Quantum Max Cut on a polyhedron of 10 triangles and 3 quadrilaterals, with weights

On 10 qubits, hᵢⱼ = (1 − SWAPᵢⱼ)/2 projects on a singlet. Bound the top eigenvalue λ of Σ w hᵢⱼ over the 21 edges:
w = 2 on 1–2, 1–3, 1–4, 2–8, 3–7, 4–5, 5–7, 5–8, 7–8
w = 1 on 2–3, 2–4, 3–4, 5–6, 5–9, 6–7, 6–9, 6–10, 7–10, 8–9, 8–10, 9–10

Bounds are rounded outwards (lower ones down, upper ones up). Percentages come from the printed bounds, and the share of λ that the matching achieves is rounded down.

Any state's score bounds λ from below. A maximum cut, {1,2,5,7,9,10} | {3,4,6,8}, misses 1–2, 3–4, 5–7, 5–9, 7–10, 9–10, and scores 22/2 as a product state. Singlets on the matching 1–4, 2–8, 3–7, 5–6, 9–10 leave 1/4 on the other edges, and score 8 + 22/4 = 13.5.

From above, a star of d edges has Σh ≤ (d+1)/2, so the positive parts of 2⟨h⟩ − 1 form a fractional matching. Its dual, yᵢ + yⱼ ≥ w with y = 1 on {1…5,7,8} and 1/2 on {6,9,10}, gives λ ≤ (30 + 8.5)/2 = 19.25.

Squares of Hermitian operators are nonnegative, and expand by h² = h and {hᵢⱼ, hᵢₖ} = (hᵢⱼ + hᵢₖ − hⱼₖ)/2. Images are under the 6 symmetries generated by (2 3)(6 9)(7 8) and (3 4)(5 7)(9 10).
  (7 − 4(h₁,₂ + h₁,₃ + h₁,₄))² = 49 − 24(h₁,₂ + h₁,₃ + h₁,₄) − 8(h₂,₃ + h₂,₄ + h₃,₄), weight 9
  (8 − 4h₁,₂ − 2(h₂,₃ + h₂,₄) − 5h₂,₈)² = 64 − 30h₁,₂ − 17(h₂,₃ + h₂,₄) − 35h₂,₈ − 4(h₁,₃ + h₁,₄) − 10h₁,₈ − 2h₃,₄ − 5(h₃,₈ + h₄,₈), weight 2, 3 images
  (7 − 4h₂,₈ − 2(h₅,₈ + h₇,₈ + h₈,₉ + h₈,₁₀))² = 49 − 24h₂,₈ − 14(h₅,₈ + h₇,₈ + h₈,₉ + h₈,₁₀) − 4(h₂,₅ + h₂,₇ + h₂,₉ + h₂,₁₀) − 2(h₅,₇ + h₅,₉ + h₅,₁₀ + h₇,₉ + h₇,₁₀ + h₉,₁₀), weight 9, 3 images
  (3 − 2(h₅,₇ + h₅,₈ + h₇,₈))² = 9 − 6(h₅,₇ + h₅,₈ + h₇,₈), weight 3
  (3 − 2(h₆,₉ + h₆,₁₀ + h₉,₁₀))² = 9 − 6(h₆,₉ + h₆,₁₀ + h₉,₁₀), weight 21
The weighted sum is ≥ 0, with constant 9×49 + 3×2×64 + 3×9×49 + 3×9 + 21×9 = 2364. Dropping non-edges, each coefficient of −h should reach 144w:
  1–2, 1–3, 1–4: 9×24 + 2×30 + 2×2×4 = 292
  2–3, 2–4, 3–4: 9×8 + 2×2×17 + 2×2 = 144
  2–8, 3–7, 4–5: 2×35 + 9×24 = 286, short by 2 each
  5–6, 5–9, 6–7, 7–10, 8–9, 8–10: 9×2 + 9×14 = 144
  5–7, 5–8, 7–8: 9×2 + 2×9×14 + 3×6 = 288
  6–9, 6–10, 9–10: 9×2 + 21×6 = 144
Since h ≤ 1, λ ≤ (2364 + 6)/144 < 16.4584.

Diagonalization certifies 14.95770 ≤ λ ≤ 14.95771. Measured from the lower end, the stars are 29% off and these squares 10%. At level k of a hierarchy, a semidefinite program finds the best sum of squares of degree-k polynomials in Paulis or swaps:
  Pauli level 1 (12 moments): λ ≤ 19.7303, 32% off
  swap level 1 (132 moments): λ ≤ 15.4825, 3.5% off
  Pauli level 2 (132 moments, 0.1 s): λ ≤ 15.1860, 1.5% off
  swap level 1 plus products of two edges (648 moments, 1 s): λ ≤ 14.95771, <0.001% off

Uncertified ⟨h⟩ at swap level 1 (in brackets, one of several top eigenstates, symmetrized), for one edge of each symmetry class: 0.57 (0.48) on 1–2, 0.31 (0.37) on 2–3, 0.73 (0.75) on 2–8, 0.44 (0.43) on 5–6, 0.44 (0.41) on 5–7, 0.50 (0.50) on 6–9. The relaxation puts 7.628 on the 21 pairs within {1…5,7,8}, where a total spin ≥ 1/2 allows (7 − 1)(7 + 3)/8 = 7.5. That constraint alone gives 15.4233, closing 11% of the gap.

Total spin 5 scores 0. For each lower total spin S, the top eigenvalue, and its bound from swap level 1 with ⟨hS²⟩ = S(S+1)⟨h⟩ imposed:
  S = 4, irrep [9,1], dimension 10 − 1 = 9: x/2 ≈ 5.566, where x³ − 22x² + 150x − 323 = 0; bound 5.684
  S = 3, irrep [8,2], dimension 45 − 10 = 35: 9.870; bound 10.258
  S = 2, irrep [7,3], dimension 120 − 45 = 75: 12.791; bound 13.253
  S = 1, irrep [6,4], dimension 210 − 120 = 90: 14.393; bound 14.974
  S = 0, irrep [5,5], dimension 252 − 210 = 42: 14.958; bound 15.382
Only S = 0 and 1 have bounds reaching λ.

By the printed squares alone, the matching achieves 13.5/16.4584 ≥ 82.0% of λ.